The quadrupole polarizability of a confined Coulomb centre, in three dimensions

One particle moves in the 3D continuum with H = −½∇² + V and V = −1/(r(1 − r)) for r < 1, with a hard wall at r = 1. The positive function ψ = 1 − r solves Hψ = Eψ with E = 0, and so is the ground state. For W = r² P₂(cos θ), bound α = 2⟨Wψ|(H − E)⁻¹|Wψ⟩/⟨ψ|ψ⟩ from both sides, using only averages in ψ. Bounds are rounded outwards. Widths are taken from the printed bounds; other table entries, intermediate steps and diagnostics use unrounded values.

As an exception, percentages come from the printed numbers.

The density ψ² has ⟨r²⟩ = 2/7, ⟨r³⟩ = 5/28, ⟨r⁴⟩ = 5/42, ⟨r⁵⟩ = 1/12 and ⟨r⁶⟩ = 2/33. With u = rψ′/ψ, ⟨u²r²⟩ = 30/7, ⟨u²r³⟩ = 15/4 and ⟨u²r⁴⟩ = 10/3, and by parts ⟨2urᵏ⟩ = −(k + 3)⟨rᵏ⟩. The angular factor Y = P₂(cos θ) has mean square 1/5, and −r²∇²Y = 6Y.

For a trial response Fψ, the energy above E is ½⟨|∇F|²⟩, so Hylleraas's principle reads α ≥ ⟨4FW − |∇F|²⟩. With F = f(r)Y this is (1/5)⟨4fr² − f′² − 6f²/r²⟩. The best multiple of r² gives Kirkwood's α ≥ (1/5)×(5/21)²/(20/7) = 1/252 ≈ 0.003968. Adding r³ gives the matrix [20/7, 15/7; 15/7, 25/14] and source v = (5/21, 1/6), so f = 2r²/15 − r³/15 and α ≥ (1/5)×(13/630) = 13/3150 ≈ 0.0041269.

From above, take any flow J that carries the induced charge, −∇·(ψ²J) = 2ψ²W. Then ⟨4FW − |∇F|²⟩ = ⟨|J|² − |J − ∇F|²⟩, so α ≤ ⟨|J|²⟩ (Thomson's principle), with no need for a gap. For J = aY r̂ + br∇Y, any a(r) fixes 6b = 2r³ + ra′ + (2 + 2u)a, and α ≤ (1/5)⟨a² + 6b²⟩. A purely angular flow gives α ≤ (2/15)⟨r⁶⟩ = 4/495 ≈ 0.008081. For a = cr, the bound is (1/30)[8/33 − 2×(20/21)c + Bc²], with B = 4×(30/7) − 15×(2/7) = 90/7. At c = 2/27 it is α ≤ 536/93555 ≈ 0.005730. Two terms have B = [90/7, 75/7; 75/7, 65/7] and the source 4v, so a = 10r/27 − 16r²/45 and α ≤ 1976/467775 ≈ 0.0042243.

With n terms on each side (powers 2, 3, 4, 5, … in f, and one lower in a):
n | ms | α ≥ | α ≤ | width/α
1 | 0.6 | 0.00396 | 0.00573 | 43%
2 | 0.7 | 0.004126 | 0.004225 | 2.4%
3 | 1 | 158/38115 | 158/38115 | 0

The bounds meet, so J = ∇F and α is exact. Kirkwood's value, 1/252, is 4.3% too low. Read backwards with the last row, Unsöld's α ≤ 2⟨W²⟩/Δ limits the gap Δ from E to this channel's spectrum to at most 11.49.